Temple and Schur bounds for Cu₄ as a centred triangle

All 4 sites are Cu²⁺ (s = 1/2). H = Σ J Sᵢ·Sⱼ over 6 bonds (model values, cm⁻¹):
J = 100 on 1–2, 1–4
J = 90 on 1–3
J = −22 on 3–4
J = −20 on 2–3, 2–4
Bound E(S), the lowest energy of total spin S, and find the ground state's spin.

Bounds are rounded outwards (lower ones down, upper ones up), and the squared elements w and the terms of Schur's sum are rounded up. Errors and differences come from the printed numbers.

With S(…) summing spins, H is H₀ = −22 S₃·S₄ − 20 S₂·S(3,4) + 100 S₁·S(2,3,4) plus V = −10 S₁·S₃. If S(3,4) and S(2,3,4) have spins a and b, H₀ has Kambe's levels ε = −a(a+1) − 60 b(b+1) + 50 S(S+1) − 13.5. Also −10 S₁·S₃ ≥ −10×(1/2)×(1/2) = −2.5.

By Weyl, a sector's nth level is at least its nth ε − 2.5; ρ is this bound for n = 2. Its first Kambe state has ⟨H⟩ = η ≥ E, where each bond of V adds J × projection factors × the dot product of the groups it joins. V's squared elements w to other states follow from 6j symbols, and only nonzero ones are listed. Temple gives E ≥ η − Σw/(ρ − η) if η < ρ. The Schur complement gives E ≥ L if L < ρ and Σ w/(ε − 2.5 − L) ≤ η − L.

S = 1, 3 multiplets: (a, b) = (1, 3/2) at ε = −140.5, (1, 1/2) at 39.5, (0, 1/2) at 41.5.
  η = −140.5 − 10×(1/3)×(−5/4) = −409/3, between −136.33334 and −136.33333, and ρ = 37.
  To (1, 1/2) at 39.5: w = 10²×1/18 < 5.5556
  To (0, 1/2) at 41.5: w = 10²×1/6 < 16.667
  Temple: E ≥ −136.33334 − 22.2226/173.33333 ≥ −136.4616.
  Schur: L = −136.4604 works, as 5.5556/173.4604 + 16.667/175.4604 ≤ 0.03203 + 0.095 = 0.12703 ≤ 0.12706.

S = 0, 2 multiplets: (a, b) = (1, 1/2) at ε = −60.5, (0, 1/2) at −58.5.
  η = −60.5 − 10×(2/3)×(−3/4) = −55.5, and ρ = −61.
  To (0, 1/2) at −58.5: w = 10²×3/16 = 18.75
  Temple fails, as η ≥ ρ.
  Schur: L = −63.38 works, as 18.75/2.38 ≤ 7.8782 ≤ 7.88. Weyl's −63 is better.

Diagonalization certifies −136.4580 ≤ E(1) ≤ −136.4579. Errors from that upper end, relative to η − E ≈ −136.33333 + 136.4579 = 0.12457, with Schur and Ritz keeping the lowest Kambe states exactly:
  Weyl: ≥ −143 (5252%)
  Temple: ≥ −136.4616 (3.0%)
  1 state: ≥ −136.4604 (2.0%), ≤ −136.33333 (100%)
  2 states: ≥ −136.4593 (1.1%), ≤ −136.365 (75%)

For other spins Weyl gives E(2) ≥ 57 from (1, 3/2). So S = 1 is lowest, by between −63 + 136.4579 = 73.4579 and −55.5 + 136.458 = 80.958 cm⁻¹.